Bounds from closed walks for the mass-imbalanced Hubbard model on the Bernal stack of honeycomb lattices at n = 1

Spin-½ electrons move on an infinite three-dimensional lattice with sites A, B, C and D in each cell. Each cell's bonds, with the far end's cell offset in brackets, are of two types:
  α (in the layers): A–B, C–D, B–A(1,0,0), D–C(1,0,0), B–A(0,1,0), D–C(0,1,0), with t↑ = 1, t↓ = 0.4
  β (between layers): B–C, C–B(0,0,1), with t↑ = 0.25, t↓ = 0.1
Coordination numbers are 3 for A and D, and 5 for B and C.

  H = Σ_bonds [−t↑ T↑_ij − t↓ T↓_ij] + Σ_sites U d_i,

with T↑_ij = c†_i↑ c_j↑ + h.c., T↓_ij = c†_i↓ c_j↓ + h.c., n_i = n_i↑ + n_i↓ and d_i = n_i↑ n_i↓. Here U = 4. There is n = 1 electron per site, with any magnetization, and e is the ground-state energy per site. What do closed walks prove about e and ⟨d⟩?

Bounds are rounded outwards (lower ones down, upper ones up). Gaps come from the printed bounds, as does the percentage after “at least”, which is rounded down.

The Langer–Mattis bound. The lattice is bipartite, with A and C on one side and B and D on the other, so averaging over particle–hole conjugation makes every ⟨n_iσ⟩ = ½. Then b_iσ = (2n_i,−σ − 1)c_iσ has {b, b†} = 1 and ⟨{c, b†}⟩ = 0, so c and b obey Pauli's principle as two orbitals would. Since d = (c†b + b†c)/4 + n_σ/2, H is quadratic in them apart from U/4 per site, and a level ε of the spin-up hopping matrix gives the block [[ε, 5/7], [5/7, 0]] for spin up and 0.4 times that for spin down, with U shared in the ratio of the hoppings. Filling the negative levels gives
  e ≥ 1 − avg √(0.49ε² + 1),
where avg is the mean over that matrix's spectrum. The Fermi sea of the mean hopping in a staggered magnetic field ±Δ has ⟨d_i⟩ = ¼ − m_i², m_i being its staggered shift of ⟨n_i↑⟩. With |U|m² ≥ 2Δm − Δ²/|U|,
  e ≤ 1 + Δ²/4 − avg √(0.49ε² + Δ²).

At wave vector k the levels solve ε⁴ − (6.125 + 4 cos k₁ + 4 cos k₂ + 0.125 cos k₃ + 4 cos(k₁ − k₂))ε² + 15 + 16 cos k₁ + 16 cos k₂ + 2 cos 2k₁ + 4 cos(k₁ + k₂) + 16 cos(k₁ − k₂) + 2 cos 2k₂ + 4 cos(2k₁ − k₂) + 4 cos(k₁ − 2k₂) + 2 cos(2k₁ − 2k₂) = 0. Let w count the walks of j steps to each site, weighted by the product of their t. Then Σw², averaged over the start, is M_2j = avg ε^2j.
  From A (and likewise D), by j:
    1: 1 on B(−1,0,0), B(0,−1,0), B. Σw² = 3.
    2: 3 on A; 1 on A(−1,0,0), A(−1,1,0), A(0,−1,0), A(0,1,0), A(1,−1,0), A(1,0,0); 0.25 on C(−1,0,−1), C(−1,0,0), C(0,−1,−1), C(0,−1,0), C(0,0,−1), C. Σw² = 15.375.
    3: 5.125 on 3 sites; 2 on 3 sites; 1 on 6 sites; 0.5 on 6 sites; 0.25 on 6 sites; 0.0625 on 6 sites. Σw² = 12633/128.
  From B (and likewise C), by j:
    1: 1 on A, A(0,1,0), A(1,0,0); 0.25 on C(0,0,−1), C. Σw² = 3.125.
    2: 3.125 on B; 1 on B(−1,0,0), B(−1,1,0), B(0,−1,0), B(0,1,0), B(1,−1,0), B(1,0,0); 0.25 on D(−1,0,−1), D(−1,0,0), D(0,−1,−1), D(0,−1,0), D(0,0,−1), D; 0.0625 on B(0,0,−1), B(0,0,1). Σw² = 2067/128.
Carried on to j = 6, this gives M_2 = (2 × 3 + 2 × 3.125)/4 = 3.0625, M_4 = (2 × 15.375 + 2 × 2067/128)/4 = 4035/256, M_6 ≈ 101.65, M_8 ≈ 735.57, M_10 ≈ 5707.2 and M_12 ≈ 46450. Numbers marked ≈ are rounded from exact fractions, which the later steps use.

In x = ε², the square root has negative even derivatives and positive odd ones. So Gauss's quadrature overestimates its mean, and Radau's, with an extra node at x = 0, underestimates it.
  One Gauss node, at M_2: e ≥ 1 − √(0.49 × 3.0625 + 1) ≥ −0.5814.
  One Radau node, at M_4/M_2 = 4035/784 with weight M_2²/M_4 = 2401/4035, and Δ = 1.7: 1 + 0.7225 − (1634/4035) × 1.7 − (2401/4035)√(0.49 × 4035/784 + 2.89) gives e ≤ −0.3502.
More nodes are zeros of the orthogonal polynomials P_(j+1) = εP_j − a_j P_(j−1), with a_j = 3.0625, 817/392, ≈3.2165, ≈1.9830, ≈3.3306, ≈2.2194. An equation with ≈ has rounded coefficients, and the nodes solve the exact one. Each sum is of weight × square root, and its bound is certified from unrounded values.
  Gauss, to M_6: x² − 8.3632x + 9.8505 ≈ 0 at 1.41841 and 6.94477; 0.70250 × 1.30193 + 0.29750 × 2.09832 ≈ 1.53886, so e ≥ −0.5389.
  Radau, to M_8, Δ = 1.7: x² − 10.346x + 20.056 ≈ 0 at 2.58378 and 7.76238; 0.20607 × 1.70000 + 0.59868 × 2.03864 + 0.19525 × 2.58719 ≈ 2.07596, so e ≤ −0.3534.
  Gauss, to M_10: x³ − 13.677x² + 47.911x − 32.808 ≈ 0 at 0.90146, 4.28815 and 8.48713; 0.50726 × 1.20071 + 0.37551 × 1.76102 + 0.11723 × 2.27128 ≈ 1.53661, so e ≥ −0.5367.
  Radau, to M_12, Δ = 1.7: x³ − 15.896x² + 70.873x − 77.321 ≈ 0 at 1.61902, 5.34937 and 8.92774; 0.11863 × 1.70000 + 0.51828 × 1.91920 + 0.28454 × 2.34759 + 0.07855 × 2.69529 ≈ 2.07605, so e ≤ −0.3535.
Walks of 16, 24 or 32 steps give −0.5364 ≤ e ≤ −0.3535, in <0.1 s. By Radau's rule the lower formula is at most −0.5363.

Anderson's bound instead spreads one cell of H − μN over equivalent terms of an operator h on the sites C000 A001 B001 C001 A011 A101, numbered from 1, and takes its lowest level over all particle numbers. Sites are named by position, so B100 is site B of cell (1,0,0). The best weights, at μ = 2, round to
  h = −2.4(T↓_23 + T↓_35 + T↓_36)/3 − 0.2(T↓_13 + T↓_34)/2 − 6(T↑_23 + T↑_35 + T↑_36)/3 − 0.5(T↑_13 + T↑_34)/2 + 8(d_2 + d_5 + d_6)/3 + 8 d_3 − 4(n_2 + n_5 + n_6)/3 − 4 n_3.
With 0, 1, 2, … electrons the lowest levels are about 0.00, −6.39, −8.54, −9.65, −10.529, −10.534, −10.534, −10.534, −10.529, −9.65, −8.54, −6.39, 0.00. The proved minimum gives e ≥ [−10.5339 + 2 × 4]/4 ≥ −0.6335.
Below, U varies, and the best bounds' gap is relative to |upper bound|. Where it is lower, the upper bound is from a state with the down spins frozen on one sublattice.
U | Langer–Mattis | cluster | upper bound | gap
1 | −0.8980 | −1.0361 | −0.8594 | 4.5%
2 | −0.7417 | −0.8773 | −0.6184 | 20%
4 | −0.5364 | −0.6335 | −0.3535 | 52%
8 | −0.3315 | −0.3718 | −0.1846 | 80%
16 | −0.1809 | −0.1933 | −0.0938 | 93%
The cluster is better in no row. At large U the two formulas tend to −3.00125/|U| and −1.500625/|U|.

At U = 4, a Hartree–Fock state (local spins up to 0.42, hardly any net spin, densities that differ by up to 0.16 on equivalent sites) improves the upper bound to −0.3815, so at least 15% of the gap between the two 32-step bounds lies on the upper side. Thus −0.5364 ≤ e ≤ −0.3815. The lower bound comes from walks of 32 steps, by a separate certificate that is not shown. Since e is concave in U with slope ⟨d⟩, the chord to U = 16 gives ⟨d⟩ ≥ (−0.1809 + 0.3815)/12 ≥ 0.016, and that to U = 1 gives ⟨d⟩ ≤ (−0.3815 + 0.8980)/3 ≤ 0.173. Uncertified, the lower formula's slope is 0.078, and the best trial state has 0.076.